Weighted Anderson clusters for a spin-½ Heisenberg strip with one site, one triangle and five squares per cell

Each site n ∈ ℤ has a spin Sₙ of length ½ (ħ = 1), and

H = Σₙ [Sₙ·Sₙ₊₂ + Sₙ·Sₙ₊₃ + Sₙ·Sₙ₊₄].

Bound the ground-state energy per site, e, by sharing each coupling among its copies in a finite cluster, equally and then optimally.

Gaps come from the printed, rounded bounds.

If the translates of K add up to H, then e is at least K's lowest level. All bounds are verified and rounded outwards. On S₁…S₅, equal shares give

K = (1/3) (S₁·S₃ + S₂·S₄ + S₃·S₅) + (1/2) (S₁·S₄ + S₂·S₅) + S₁·S₅.

The sectors of K begin at −(6 + √69)/12 ≈ −1.1922 for total spin ½ (5 multiplets), −0.736 for 3/2 (4) and 0.75 for 5/2 (1). So e ≥ −1.193.

The lowest multiplet has ⟨S₁·S₃⟩ = −0.03, ⟨S₂·S₄⟩ = −0.58 and ⟨S₃·S₅⟩ = −0.03. To first order, moving part of a positive coupling to a copy with a higher mean raises the level. Optimizing and rounding gives

K = 0.6 S₁·S₃ − 0.2 S₂·S₄ + 0.6 S₃·S₅ + 0.5 S₁·S₄ + 0.5 S₂·S₅ + S₁·S₅.

The sectors of K begin at −1.01801 for total spin ½, −0.841 for 3/2 and 0.75 for 5/2. The lowest is a root of 1600λ³ + 2000λ² + 204λ − 177. So e ≥ −1.019. This cluster's −1.018 in the table below uses the shares before rounding.

Matrix-product states of bond dimension χ give e ≤ −0.558 (χ = 2), −0.643 (χ = 4), −0.682 (χ = 8), −0.698 (χ = 16), −0.707 (χ = 32) and −0.710 (χ = 48). The table has each cluster's lower bound with equal shares, that level's total spin, and the bound with optimized shares. A gap is the distance to −0.710 as a fraction of |e| ≈ 0.710.

cluster | states | equal shares | total spin | gap | optimized | gap | time
S₁…S₅ | 32 | −1.193 | ½ | 68% | −1.018 | 43% | 0.02 s
S₁…S₆ | 64 | −1.053 | 0 | 48% | −1.018 | 43% | 0.01 s
S₁…S₇ | 128 | −0.9115 | ½ | 28% | −0.899 | 27% | 0.03 s
S₁…S₈ | 256 | −0.935 | 0 | 32% | −0.860 | 21% | 0.1 s
S₁…S₉ | 512 | −0.874 | ½ | 23% | −0.789 | 11% | 0.3 s
S₁…S₁₀ | 1024 | −0.828 | 0 | 17% | −0.780 | 9.9% | 1 s
S₁…S₁₁ | 2048 | −0.822 | ½ | 16% | −0.771 | 8.6% | 1 s
S₁…S₁₂ | 4096 | −0.826 | 0 | 16% | −0.768 | 8.2% | 5 s
S₁…S₁₃ | 8192 | −0.793 | ½ | 12% | −0.761 | 7.2% | 4 s
S₁…S₁₄ | 16384 | −0.803 | 0 | 13% | −0.758 | 6.8% | 13 s

So −0.758 ≤ e ≤ −0.710. The lower bound comes from the row S₁…S₁₄, by a separate certificate that is not printed. Optimized, S₁…S₉ already beats the −0.793 of 13 spins with equal shares. On S₁…S₁₁ optimizing gains 0.051. With the rest kept equal, reweighting Sₙ·Sₙ₊₂ alone recovers 72% of the unrounded gain; Sₙ·Sₙ₊₃ alone, 22%; Sₙ·Sₙ₊₄ alone, 10% (separate gains need not add up).

On S₁…S₁₄, the rounded shares below, listed from left to right, prove e ≥ −0.760. This cluster's −0.758 in the table above uses the shares before rounding. At the optimum, some state of the lowest level gives all copies of a term one mean. The means are uncertified.

term | copies' means at equal shares | new shares | common mean at the optimum | trial state
Sₙ·Sₙ₊₂ | −0.31, −0.21, 0.001, −0.03, −0.09, −0.15, −0.15, −0.09, −0.03, 0.001, −0.21, −0.31 | 0.03, 0.04, 0.1, 0.09, 0.13, 0.11, 0.11, 0.13, 0.09, 0.1, 0.04, 0.03 | −0.102 | −0.125
Sₙ·Sₙ₊₃ | −0.49, −0.45, −0.27, −0.28, −0.30, −0.38, −0.30, −0.28, −0.27, −0.45, −0.49 | 0.02, 0.09, 0.09, 0.08, 0.15, 0.14, 0.15, 0.08, 0.09, 0.09, 0.02 | −0.347 | −0.345
Sₙ·Sₙ₊₄ | −0.27, −0.33, −0.44, −0.27, −0.25, −0.25, −0.27, −0.44, −0.33, −0.27 | 0.08, 0.08, 0.08, 0.09, 0.17, 0.17, 0.09, 0.08, 0.08, 0.08 | −0.308 | −0.240

Periodic rings have the uncertified energies per site −0.7514 for 14 sites (inside [−0.758, −0.710]), −0.6918 for 15 (above) and −0.6754 for 16 (above).

With coupling J on Sₙ·Sₙ₊₄, the cluster S₁…S₅ has these rounded best shares. The upper bounds use χ ≤ 16.

J | equal-share bound | shares of Sₙ·Sₙ₊₂ | Sₙ·Sₙ₊₃ | e ≥ | e ≤
0.25 | −0.875 | 0.35, 0.3, 0.35 | 0.5, 0.5 | −0.874 | −0.598
0.5 | −0.948 | 0.45, 0.1, 0.45 | 0.5, 0.5 | −0.920 | −0.617
1.5 | −1.507 | 0.6, −0.2, 0.6 | 0.5, 0.5 | −1.230 | −0.828
2 | −1.849 | 0.55, −0.1, 0.55 | 0.5, 0.5 | −1.565 | −0.986